A particle in a convex heptagon

The vertices are A(7, 0), B(8, 4), C(5, 6), D(3, 7), E(0, 3), F(0, 2) and G(2, 1). Bound the lowest eigenvalue λ of the continuum −∇² with hard walls.

Bounds are rounded outwards (lower ones down, upper ones up), and mean energies are rounded up. Gaps and errors come from the printed bounds.

Each side has a linear function d that vanishes on it, and a point's distance from it is d/|∇d|.

side | function | length | value at (4, 3) | length/distance
AB | d₁ = y + 28 − 4x | √17 | 15 | 17/15
BC | d₂ = 28 − 2x − 3y | √13 | 11 | 13/11
CD | d₃ = 17 − x − 2y | √5 | 7 | 5/7
DE | d₄ = 4x + 9 − 3y | 5 | 16 | 25/16
EF | d₅ = x | 1 | 4 | 1/4
FG | d₆ = x + 2y − 4 | √5 | 6 | 5/6
GA | d₇ = x + 5y − 7 | √26 | 12 | 13/6

The area is S = 35.5, the perimeter P = 23.300, and the last column adds up to Q = 7.8419. As 23d₂ + 7d₄ + 18d₇ = 581, the inradius is R ≤ 581/(23√13 + 35 + 18√26) ≤ 2.771. With j = 2.4048255… the first zero of J₀, the classical inequalities for convex regions give:

name | inequality | bound
Hersch | λ ≥ (π/2R)² | 0.3213
Makai | λ ≥ (πP/4S)² | 0.2657
Faber–Krahn | λ ≥ πj²/S | 0.5117
Pólya–Szegő | λ ≤ j²Q/2S | 0.6388
Pólya | λ ≤ (πP/2S)² | 1.063

Next, |∇ψ|² = (1/13)(2∂xψ + 3∂yψ)² + (1/13)(3∂xψ − 2∂yψ)². The longest chords in these directions are (13/8)×(2, 3) (between F and (13/4, 55/8)) and (37/18)×(3, −2) (between A and (5/6, 37/9)). On a chord t×v, the squared derivative along v costs at least π²/t², so λ ≥ π²(64/2197 + 324/17797) ≥ 0.4671.

Barta's bound is the infimum of −∇²φ/φ for a positive φ. With φ = d₁^0.9 d₂^0.2 d₃^0.8 d₄^0.7 d₅^0.4 d₆^0.1 d₇^0.9 that ratio is

1.53/d₁² + 2.08/d₂² + 0.8/d₃² + 5.25/d₄² + 0.24/d₅² + 0.45/d₆² + 2.34/d₇² − 1.8/(d₁d₂) − 2.88/(d₁d₃) + 23.94/(d₁d₄) + 2.88/(d₁d₅) + 0.36/(d₁d₆) − 1.62/(d₁d₇) − 2.56/(d₂d₃) − 0.28/(d₂d₄) + 0.32/(d₂d₅) + 0.32/(d₂d₆) + 6.12/(d₂d₇) − 2.24/(d₃d₄) + 0.64/(d₃d₅) + 0.8/(d₃d₆) + 15.84/(d₃d₇) − 2.24/(d₄d₅) + 0.28/(d₄d₆) + 13.86/(d₄d₇) − 0.08/(d₅d₆) − 0.72/(d₅d₇) − 1.98/(d₆d₇).

Exact Bernstein coefficients on 18 triangles show it to be at least 0.422. At (4.4, 3.6), where d = (14, 8.4, 5.4, 15.8, 4.4, 7.6, 15.4), it is 0.4235. This bound is below Faber–Krahn's.

Crouzeix–Raviart elements prove λ₂ ≥ 1.21, so Temple's bound is mean − variance/(1.21 − mean). The trial states are d₁d₂d₃d₄d₅d₆d₇ times a polynomial. The mean energy and variance below belong to the polynomial that is best for Temple, and Rayleigh's upper bound has its own.

degree | terms | mean | variance | Temple | Rayleigh | gap/Rayleigh | time
0 | 1 | 0.6318 | 0.2732 | 0.1592 | 0.6318 | 75% | 8 ms
1 | 3 | 0.6279 | 0.2671 | 0.1690 | 0.6187 | 73% | 9 ms
2 | 6 | 0.6152 | 0.2583 | 0.1809 | 0.5842 | 69% | 10 ms
4 | 15 | 0.6456 | 0.2144 | 0.2657 | 0.5730 | 54% | 20 ms
6 | 28 | 0.6671 | 0.1867 | 0.3232 | 0.5690 | 43% | 30 ms
8 | 45 | 0.6949 | 0.1658 | 0.3730 | 0.5673 | 34% | 50 ms

Lehmann–Goerisch with 961 quintic finite-element functions gives 0.5655036 ≤ λ ≤ 0.5655038. Measured from the latter, Temple's error at degree 8 is about 110 times Rayleigh's. At C, with 172.9°, ψ grows as r^1.04, but these polynomials as r².